Charge transfer with three strictly correlated electrons on 9 sites of a kagome lattice

A finite lattice model has three electrons, at most two per site. Along two unit vectors at 60°, the sites are A (3,0), B (5,0), C (1,1), D (2,1), E (4,1), F (3,2), G (0,3), H (1,3), J (3,3):

     A   B
  C D   E
       F
  G H   J

The softened Coulomb pair energy 120/√(r² + 2) is rounded to w = 69, 54, 49, 40, 36, 32, 31, 26 at squared distances r² = 1, 3, 4, 7, 9, 12, 13, 19. A pair on one site has w = 85. For 0 ≤ x ≤ 0.6 the mean occupations are ρ = A 0.6 − x, B 0.8 − x, C x, D 0.3, E 0.7 − x, F 0.1 + x, G x, H 0.2, J 0.3. A plan is a mixture of configurations (lists of occupied sites) with these means, and V(x) is the least mean repulsion of any plan.

The pair energies are
   A  B  C  D  E  F  G  H  J
A 85 49 54 69 54 49 36 40 36
B    85 31 40 69 49 26 31 40
C       85 69 36 40 54 49 32
D          85 49 54 49 54 40
E             85 69 32 40 54
F                85 40 54 69
G                   85 69 36
H                      85 49
J                         85

Lower bounds. For a potential u on the sites, let c be the least of repulsion minus summed u over the 156 configurations. Averaging over a plan gives V(x) ≥ c + Σ u_i ρ_i(x), a line of slope u_C + u_F + u_G − u_A − u_B − u_E. Each u below is optimal at the stated x, and a configuration that attains c is in brackets.
1. At x = 0, u = (45, 51, 9, 31, 70, 45, 0, 13, 23) has c = 172 − 166 = 6 (ABE) and Σuρ = 140.1 − 112x, so V ≥ 146.1 − 112x.
2. At x = 0.6, u = (10, 0, 19, 28, 20, 38, 14, 23, 20) has c = 125 − 62 = 63 (AFG) and Σuρ = 42.8 + 41x, so V ≥ 105.8 + 41x.
3. Lines 1 and 2 cross at x ≈ 0.26, where u = (18, 8, 5, 26, 31, 34, 0, 12, 13) has c = 122 − 49 = 73 (AEG) and Σuρ = 56.4 − 18x, so V ≥ 129.4 − 18x.
4. Lines 1 and 3 cross at x ≈ 0.18, where u = (35, 40, 8, 31, 60, 45, 0, 12, 22) has c = 147 − 120 = 27 (ABF) and Σuρ = 117.8 − 82x, so V ≥ 144.8 − 82x.
5. Lines 2 and 3 cross at x = 0.4, where u = (10, 0, 10, 28, 20, 38, 5, 23, 20) has c = 125 − 53 = 72 (AFG) and Σuρ = 42.8 + 23x, so V ≥ 114.8 + 23x.
6. Lines 1 and 4 cross at x ≈ 0.04, where u = (36, 42, 9, 31, 61, 45, 0, 13, 23) has c = 147 − 123 = 24 (ABF) and Σuρ = 121.2 − 85x, so V ≥ 145.2 − 85x.
7. Lines 3 and 4 cross at x ≈ 0.24, where u = (29, 33, 5, 28, 56, 45, 0, 12, 22) has c = 122 − 85 = 37 (AEG) and Σuρ = 104.9 − 68x, so V ≥ 141.9 − 68x.
8. Lines 3 and 5 cross at x ≈ 0.36, where u = (14, 4, 5, 23, 24, 28, 0, 13, 10) has c = 134 − 51 = 83 (AEH) and Σuρ = 43.7 − 9x, so V ≥ 126.7 − 9x.
9. Lines 4 and 6 cross at x ≈ 0.13, where u = (36, 41, 9, 31, 60, 44, 0, 12, 22) has c = 147 − 121 = 26 (ABF) and Σuρ = 119.1 − 84x, so V ≥ 145.1 − 84x.
10. Lines 4 and 7 cross at x ≈ 0.21, where u = (30, 35, 5, 28, 57, 45, 0, 12, 22) has c = 122 − 87 = 35 (AEG) and Σuρ = 107.8 − 72x, so V ≥ 142.8 − 72x.
11. Lines 5 and 8 cross at x ≈ 0.37, where u = (10, 0, 10, 28, 20, 33, 5, 18, 15) has c = 125 − 48 = 77 (AFG) and Σuρ = 39.8 + 18x, so V ≥ 116.8 + 18x.

Upper bounds. At both ends, and wherever the highest line changes, a plan attains it:
x = 0: 0.3 BDE + 0.2 ABJ + 0.1 ABE + 0.1 ABF + 0.1 AEH + 0.1 AEJ + 0.1 BEH costs 0.3·158 + 0.2·125 + 0.1·172 + 0.1·147 + 0.1·134 + 0.1·144 + 0.1·140 = 146.1.
Lines 1 and 6, x = 0.9/27 = 1/30: 0.3 BDE + 0.2 ABJ + 2/15 ABF + 2/15 AEH + 0.1 AEJ + 1/15 BEH + 1/30 BCE + 1/30 BEG costs 0.3·158 + 0.2·125 + (2/15)·147 + (2/15)·134 + 0.1·144 + (1/15)·140 + (1/30)·136 + (1/30)·127 = 4271/30.
Lines 6 and 9, x = 0.1: 0.2 ABF + 0.2 AEH + 0.2 BDJ + 0.1 AEJ + 0.1 BCE + 0.1 BDE + 0.1 BEG costs 0.2·147 + 0.2·134 + 0.2·120 + 0.1·144 + 0.1·136 + 0.1·158 + 0.1·127 = 136.7.
Lines 9 and 4, x = 0.3/2 = 0.15: 0.2 AEH + 0.2 BDJ + 0.15 BCF + 0.1 ABF + 0.1 AEJ + 0.1 BDE + 0.1 BEG + 0.05 AEG costs 0.2·134 + 0.2·120 + 0.15·120 + 0.1·147 + 0.1·144 + 0.1·158 + 0.1·127 + 0.05·122 = 132.5.
Lines 4 and 10, x = 2/10 = 0.2: 0.2 AEH + 0.2 BCF + 0.2 BDJ + 0.1 AEG + 0.1 AEJ + 0.1 BDF + 0.1 BEG costs 0.2·134 + 0.2·120 + 0.2·120 + 0.1·122 + 0.1·144 + 0.1·143 + 0.1·127 = 128.4.
Lines 10 and 7, x = 0.9/4 = 0.225: 0.25 BDJ + 0.225 BCF + 0.2 AEH + 0.125 AEG + 0.05 AEJ + 0.05 BDF + 0.05 BFG + 0.05 EEG costs 0.25·120 + 0.225·120 + 0.2·134 + 0.125·122 + 0.05·144 + 0.05·143 + 0.05·115 + 0.05·149 = 126.6.
Lines 7 and 3, x = 12.5/50 = 0.25: 0.25 BCF + 0.2 AEH + 0.2 BDJ + 0.15 AEG + 0.1 BFG + 0.1 DEJ costs 0.25·120 + 0.2·134 + 0.2·120 + 0.15·122 + 0.1·115 + 0.1·143 = 124.9.
Lines 3 and 8, x = 2.7/9 = 0.3: 0.2 AEH + 0.2 BCF + 0.2 BDJ + 0.1 AFG + 0.1 BFG + 0.1 CEJ + 0.1 DEG costs 0.2·134 + 0.2·120 + 0.2·120 + 0.1·125 + 0.1·115 + 0.1·122 + 0.1·130 = 124.
Lines 8 and 11, x = 9.9/27 = 11/30: 7/30 AFG + 0.2 BDJ + 2/15 BCF + 2/15 CEH + 0.1 BFG + 0.1 CEJ + 1/15 DEH + 1/30 DEG costs (7/30)·125 + 0.2·120 + (2/15)·120 + (2/15)·125 + 0.1·115 + 0.1·122 + (1/15)·143 + (1/30)·130 = 123.4.
Lines 11 and 5, x = 2/5 = 0.4: 0.2 AFG + 0.2 BDJ + 0.2 CEH + 0.1 BCF + 0.1 BFG + 0.1 CEJ + 0.1 DFG costs 0.2·125 + 0.2·120 + 0.2·125 + 0.1·120 + 0.1·115 + 0.1·122 + 0.1·143 = 124.
Lines 5 and 2, x = 9/18 = 0.5: 0.2 BCF + 0.2 DGJ + 0.1 AFG + 0.1 BFG + 0.1 CEH + 0.1 CEJ + 0.1 CFH + 0.1 DFG costs 0.2·120 + 0.2·125 + 0.1·125 + 0.1·115 + 0.1·125 + 0.1·122 + 0.1·143 + 0.1·143 = 126.3.
x = 0.6: 0.2 CFG + 0.2 CFH + 0.2 DGJ + 0.1 BCF + 0.1 BFG + 0.1 CEJ + 0.1 DFG costs 0.2·134 + 0.2·143 + 0.2·125 + 0.1·120 + 0.1·115 + 0.1·122 + 0.1·143 = 130.4.
Mixing neighbouring plans attains it in between, so V is exact throughout. Its greatest sag below its end-to-end chord is 14.66, and relative to that the largest gap was 55% with 2 lines, 27% with 3, 12% with 4, 3.4% with 5 to 7 and 0.96% with 8 to 10.

At a kink two potentials are optimal, so their difference stops a combination of counts n from fluctuating:
x | slope | in every optimal plan
1/30 | −112 → −85 | n(ABE) = 2
0.1 | −85 → −84 | n(ACDG) = 1
0.15 | −84 → −82 | n(F) − n(ABC) = −1
0.2 | −82 → −72 | 5n(AB) + 3n(CDE) = 8
0.225 | −72 → −68 | 2n(B) + n(AE) = 2
0.25 | −68 → −18 | 25n(BE) + 11n(AF) + 9n(J) + 2n(D) = 36, and also n(BE) = 1
0.3 | −18 → −9 | 5n(H) + 4n(CG) + n(DJ) − 2n(F) − 3n(E) = 2
11/30 | −9 → 18 | n(ABE) = 1
0.4 | 18 → 23 | n(FHJ) = 1
0.5 | 23 → 41 | n(CG) = 1
For any bias b between −68 and −18, V(x) − bx is least at x = 0.25.